Sum-rule bounds on the polarizability of HSeF

HSeF lies in the yz plane, with z pointing from Se to F and H on the +y side. It has Se–H = 1.48 Å, Se–F = 1.78 Å and ∠HSeF = 95°. Ĥ is the Coulomb Hamiltonian of 8 electrons (36 more are frozen) in 8 orbitals: 5a″² 15a′² 16a′² 6a″² of Hartree–Fock (RHF) in aug-cc-pVDZ, and the 4 virtual combinations spanning their coupled response to an electric field along x. Its rounded integrals define a finite-basis problem, not the continuum one. Energies are in Eh, with totals counted from E(RHF) = −2499.814 Eh. The Fock levels are 5a″ −0.660 (93% on F), 15a′ −0.639 (74% on F), 16a′ −0.508 (60% on Se), 6a″ −0.376 (94% on Se), v₁ 0.190, v₂ 0.296, v₃ 0.498 and v₄ 0.505. Percentages are uncertified weights of orbitals on atoms and, below, of vectors in excitations i → a of the RHF determinant (only the largest are listed).

ψ is the lowest of 900 ¹A′ states (in Cs). An excited state n, at ω above it, has strength s = |⟨n|X|ψ⟩|², where X sums the electrons' coordinates. Bound α_xx = 2Σs/ω in atomic units, from the sums m_k = Σsωᵏ, which are expectation values in ψ, and a sharp floor under ω. Bounds are rounded outwards. Widths are taken from the printed bounds; other table entries, intermediate steps and diagnostics use unrounded values.

X takes ψ into 864 excited ¹A″ states, as 53% 6a″ → v₁, 19% 16a′ → v₂ and 10% 5a″ → v₃. The lowest (98% 6a″ → v₁) has ω ≥ Δ = 0.348. Both ψ and Δ come from an untimed diagonalization, and are then verified. The sums are m₀ = 5.97815, m₁ = 3.26235, m₂ = 2.00607 and m₃ = 1.36783. Putting every ω at Δ gives Unsöld's α_xx ≤ 2m₀/Δ = 11.956/0.348 ≈ 34.4. The mean is a₁ = m₁/m₀ = 0.54571, so by convexity α_xx ≥ 11.956/0.54571 ≈ 21.9. With the variance b₁² = m₂/m₀ − a₁² ≈ 0.03776, the worst case is a 2×2 matrix with elements a₁, b₁ and a* that has one level at Δ. That needs a* = 0.348 + 0.03776/(0.54571 − 0.348) ≈ 0.5390, so α_xx ≤ 11.956/(0.54571 − 0.03776/0.5390) ≈ 25.2. From m₃ the true element is a₂ ≈ 0.6639, and 11.956/(0.54571 − 0.03776/0.6639) ≈ 24.45 is a lower bound again. In general the sums through m_2k fix k Lanczos steps, and α_xx = 2m₀/(a₁ − b₁²/(a₂ − b₂²/…)). As the derivatives of 1/ω alternate in sign, this is too low when cut off after a_k (Gauss), and too high when closed by the a* that puts a pole at Δ (Radau):
k | a_k | b_k | a* | α_xx ≥ | ≤ | width/middle
1 | 0.5457 | 0.1943 | 0.5390 | 21.9 | 25.2 | 14%
2 | 0.6639 | 0.2496 | 0.8465 | 24.45 | 24.82 | 1.5%
3 | 1.458 | 0.9127 | 1.710 | 24.65 | 24.77 | 0.49%
4 | 2.134 | 0.8020 | 1.863 | 24.736 | 24.760 | 0.097%
5 | 2.189 | 0.6904 | 1.811 | 24.7552 | 24.7586 | 0.014%

The 5 steps take 6 ms. At k = 2, Gauss puts the rounded strengths 3.859 at 0.402 and 2.119 at 0.808, and Radau 2.605 at 0.348, 3.039 at 0.660 and 0.334 at 1.048. The uncertified spectrum's main lines are 2.47 at 0.349 (98% 6a″ → v₁), 0.968 at 0.563 (93% 16a′ → v₂) and 1.41 at 0.619 (58% 5a″ → v₁). Radau's pole at Δ gives 60% of its bound, and the real level 57% of α_xx. The upper side has 17% of the unrounded slack. The oscillator strengths sum to 2m₁ = 6.52, against 8 active electrons.

For comparison, coupled Hartree–Fock with all electrons and all of aug-cc-pVDZ gives α_xx = 26.0 (uncertified). At a frequency ν < 0.348, 2/ω becomes 1/(ω − ν) + 1/(ω + ν). At k = 5, the ν² coefficient of α_xx lies in [142.24, 142.60], and α_xx(ν) in:
ν | k = 1 | k = 2 | k = 5
0.1 | [22.6, 26.9] | [25.80, 26.39] | [26.2880, 26.2962]
0.21 | [25.7, 35.6] | [32.0, 34.5] | [34.058, 34.132]
0.31 | [32.3, 91.8] | [53.6, 85.1] | [79.1, 82.2]

Changing ∠HSeF from 95°, with new orbitals:
∠HSeF | Δ | m₀ | a₁ | b₁ | α_xx at k = 1 | at k = 5
120° | 0.338 | 6.009 | 0.5600 | 0.230 | [21.4, 25.7] | [24.9687, 24.9764]
140° | 0.305 | 5.764 | 0.5543 | 0.263 | [20.8, 26.5] | [25.406, 25.426]
160° | 0.168 | 4.517 | 0.5492 | 0.324 | [16.4, 29.0] | [25.83, 26.00]

So α_xx rises at each step from 95° to 160°.